Ising model on the stuffed honeycomb lattice, with J₁, J₁′, J₂, Y and h

The infinite stuffed honeycomb lattice consists of the integer points (x, y), of type A where x − y is divisible by 3 and B elsewhere, with metric R² = x² + xy + y². Each site has a spin σ = ±1, and H = Σ J σᵢσⱼ + Σ Y σᵢσⱼσₖσₗ − Σ h σᵢ, counting each pair once, with couplings labelled by symmetry class. Y acts on every image of the rhombus (0,0), (1,0), (−1,1), (0,1) (2 per site).

class | R² | example | pairs per site
1 | 1 | (0,0) to (1,0), A–B | 2
1′ | 1 | (1,0) to (0,1), B–B | 1
2 | 3 | (2,0) to (0,1), B–B | 2

Bound the ground-state energy per site, E₀, for (J₁, J₁′, J₂, Y, h) = (12, 3, 13, 5, 5), (4, 1, 2, 1, 33) and (5, 3, 4, −1, 25).

With spatial averages M = ⟨σ⟩, C = ⟨σᵢσⱼ⟩ and U = ⟨σᵢσⱼσₖσₗ⟩, the energy per site is E = 2J₁C₁ + J₁′C₁′ + 2J₂C₂ + 2YU − (1/3)hM_A − (2/3)hM_B. An inequality that holds in every state of a small cluster can be averaged over all the cluster's symmetry images. That makes it a linear constraint on these moments in any configuration, periodic or not. Below, a, b, c, … are the values on a cluster's sites, in order, and brackets give the classes of their pairs. Each step adds a constraint that the last optimum violates, and minimizes E again. The steps were picked from a wider search, with the final certificate known.

For (12, 3, 13, 5, 5), E = −(5/3)M_A − (10/3)M_B + 24C₁ + 3C₁′ + 26C₂ + 10U. Term by term, E ≥ −68 at the moments (M_A, M_B, C₁, C₁′, C₂, U) = (1, 1, −1, −1, −1, −1).
On the pair a (0,0), b (1,0) [types AB; in class 1], L₁ = ⟨(1−a)(1−b)⟩ = 1 − M_A − M_B + C₁ ≥ 0. It was −2 at the last optimum; now linear programming gives E ≥ −194/3 at (−1, 1, −1, −1, −1, −1).
On (2,0), (0,1) [types BB; in class 2], L₂ = ⟨(1−a)(1−b)⟩ = 1 − 2M_B + C₂ ≥ 0. It was −2; now E ≥ −63 at (0, 0, −1, −1, −1, −1).
On the triangle a (−1,0), b (0,0), c (0,1) [types BAB; ab, bc in class 1; ac in 2], ⟨(a+b+c)²⟩ = 3 + 4C₁ + 2C₂ ≥ 1, as the sum is odd, so L₃ = 1 + 2C₁ + C₂ ≥ 0. It was −2; now E ≥ −122/3 at (1, 0, 0, −1, −1, −1).
On (2,0), (0,1), (1,2) [types BBB; all pairs in class 2], (a+b+c)² ≥ 1 gives L₄ = 1 + 3C₂ ≥ 0. It was −2; now E ≥ −94/3 at (1/3, 1/3, −1/3, −1, −1/3, −1).
On (0,0), (1,0), (0,1) [types ABB; ab, ac in 1; bc in 1′], (a+b+c)² ≥ 1 gives L₅ = 1 + 2C₁ + C₁′ ≥ 0. It was −2/3; now E ≥ −88/3 at (1/3, 1/3, −1/3, −1/3, −1/3, −1).
On the centred triangle a (1,−1), b (−1,0), c (0,0), d (0,1) [types BBAB; ac, bc, cd in 1; ab, ad, bd in 2], ⟨(a+b+c+d−1)²⟩ = 5 − 2M_A − 6M_B + 6C₁ + 6C₂ ≥ 1, so L₆ = 2 − M_A − 3M_B + 3C₁ + 3C₂ ≥ 0. It was −4/3; now E ≥ −254/9 at (1, −1/3, −1/3, −1/3, −1/3, −1).
On the rhombus a (0,0), b (1,0), c (−1,1), d (0,1) [types ABBB; ab, ac, ad in 1; bd, cd in 1′; bc in 2; abcd in U], ⟨(1−a)(1−b)(1−c)(1−d) + (1+a)(1+b)(1+c)(1+d)⟩ = 2 + 6C₁ + 4C₁′ + 2C₂ + 2U, so L₇ = 1 + 3C₁ + 2C₁′ + C₂ + U ≥ 0. It was −2; now E ≥ −227/9 at (1, −1/3, −1/3, 2/3, −1/3, −1).
On the centred triangle a (1,−1), b (1,0), c (2,0), d (0,1) [types BBBB; ab, bc, bd in 1′; ac, ad, cd in 2], ⟨(a−b+c+d+1)²⟩ = 5 + 4M_B − 6C₁′ + 6C₂ ≥ 1, so L₈ = 2 + 2M_B − 3C₁′ + 3C₂ ≥ 0. It was −5/3; now E ≥ −622/27 at (−7/9, 1/3, −7/27, 5/9, −1/3, −1).
On the sites of L₇, ⟨(1−a)(1+b)(1+c)(1−d) + (1+a)(1−b)(1−c)(1+d)⟩ = 2 − 2C₁ − 4C₁′ + 2C₂ + 2U, so L₉ = 1 − C₁ − 2C₁′ + C₂ + U ≥ 0. It was −32/27; now E ≥ −19 at (0, 0, −1/3, 1/3, −1/3, −1/3).
The certificate is E + 19 = (7/4)L₃ + (9/4)L₄ + (5/3)L₆ + (51/8)L₇ + (5/6)L₈ + (29/8)L₉, in which no term is negative. From above, a search of periodic cells suggests σ = −1 only where 4x − y ≡ 0, 1, 2, 3, 5, 10 mod 12 (12-site cell). Per cell 16 of 24, 4 of 12 and 16 of 24 pairs are antiparallel, which matches the optimum, so E₀ = −19.
Relative to the ordering energy (a uniformly random configuration’s energy minus this one’s), 19, the gap went 258%, 240%, 232%, 114%, 65%, 54%, 49%, 33%, 21%, 0, and dropping one constraint reopens it to 2.5% (L₃), 18% (L₄), 8.8% (L₆), 49% (L₇), 2.9% (L₈) or 21% (L₉). For general couplings the multipliers are (4J₁ − 2J₁′ − 4Y − 3h)/4 on L₃, (2J₁′ + 8J₂ − 4J₁ − 4Y − 3h)/12 on L₄, h/3 on L₆, (2J₁′ + 8Y + h)/8 on L₇, h/6 on L₈ and (8Y − 2J₁′ − h)/8 on L₉. Varying h alone, the proof holds for 0 ≤ h ≤ 22/3.

For (4, 1, 2, 1, 33), E = −11M_A − 22M_B + 8C₁ + C₁′ + 4C₂ + 2U. With L₁ to L₉, E ≥ −24 at (1, 1, 1, −1, 1, −1).
On (1,0), (0,1) [types BB; in class 1′], L₁₀ = ⟨(1−a)(1−b)⟩ = 1 − 2M_B + C₁′ ≥ 0. It was −2; now E ≥ −58/3 at (1, 1/3, 1/3, −1/3, −1/3, −1).
On the sites of L₈, ⟨(a+b+c+d−1)²⟩ = 5 − 8M_B + 6C₁′ + 6C₂ ≥ 1, so L₁₁ = 2 − 4M_B + 3C₁′ + 3C₂ ≥ 0. It was −4/3; now E ≥ −19 at (1, 1/2, 1/2, 0, 0, −1/2).
The certificate is E + 19 = 10L₁ + (5/4)L₂ + 2L₉ + (17/4)L₁₀ + (1/4)L₁₁ + (1 − M_A). Take σ = −1 only at (0,1), (2,1), with periods (2,2), (−2,4) (12-site 2×2 cell). Per cell 6 of 24, 6 of 12 and 12 of 24 pairs are antiparallel, which matches the optimum, so E₀ = −19.
Relative to the ordering energy, 19, the gap went 26%, 1.8%, 0, and dropping one constraint reopens it to 65% (L₁), 4.6% (L₂), 16% (L₉), 23% (L₁₀) or 1.8% (L₁₁). As M_B = 1/2 − (3/8)L₂ − (3/8)L₁₀ + (1/8)L₁₁, any configuration within ε of E₀ has 1/2 − (3/10)ε ≤ M_B ≤ 1/2 + (1/2)ε.

For (5, 3, 4, −1, 25), E = −(25/3)M_A − (50/3)M_B + 10C₁ + 3C₁′ + 8C₂ − 2U. With L₁ to L₁₁, E ≥ −134/9 at (1, 1/3, 1/3, 1/9, −1/3, 1).
On the rhombus a (0,0), b (1,0), c (−1,1), d (0,1) [types ABBB], add these lines, whose means follow the arrows:
  −2a → −2M_A
  −2(b + c + d) → −6M_B
  ab + ac + ad → 3C₁
  bd + cd → 2C₁′
  bc → C₂
  −abcd → −U
Over 2⁴ states the least sum is −3, so L₁₂ = 3 − 2M_A − 6M_B + 3C₁ + 2C₁′ + C₂ − U ≥ 0. It was −10/9; now E ≥ −118/9 at (1, 1/3, 1/3, 5/9, −1/3, 7/9).
On the sites of L₈, ⟨(a−b+c+d−1)²⟩ = 5 − 4M_B − 6C₁′ + 6C₂ ≥ 1, so L₁₃ = 2 − 2M_B − 3C₁′ + 3C₂ ≥ 0. It was −4/3; now E ≥ −38/3 at (1, 1/3, 1/3, 1/9, −1/3, −1/9).
The certificate is E + 38/3 = (1/3)L₄ + (4/3)L₆ + 2L₁₂ + (1/3)L₁₃ + 3(1 − M_A). Take σ = −1 only at (0,1), (0,2), with periods (3,0), (0,3) (9-site √3×√3 cell). Per cell 6 of 18, 4 of 9 and 12 of 18 pairs are antiparallel, which matches the optimum, so E₀ = −38/3.
Relative to the ordering energy, 38/3, the gap went 18%, 3.5%, 0, and dropping one constraint reopens it to 2.0% (L₄), 18% (L₁₂) or 3.5% (L₁₃). Dropping just L₆ costs nothing. The simpler choice of σ = −1 only where x − y ≡ 1, 5 mod 6 (6-site cell) has moments (1, 0, 0, −1/3, −1/3, 0), so the certificate's nonzero term is L₁₃ = 2, and it lies (1/3)·2 = 2/3 above the lower bound.

The searches whose results were kept took 0.5 s.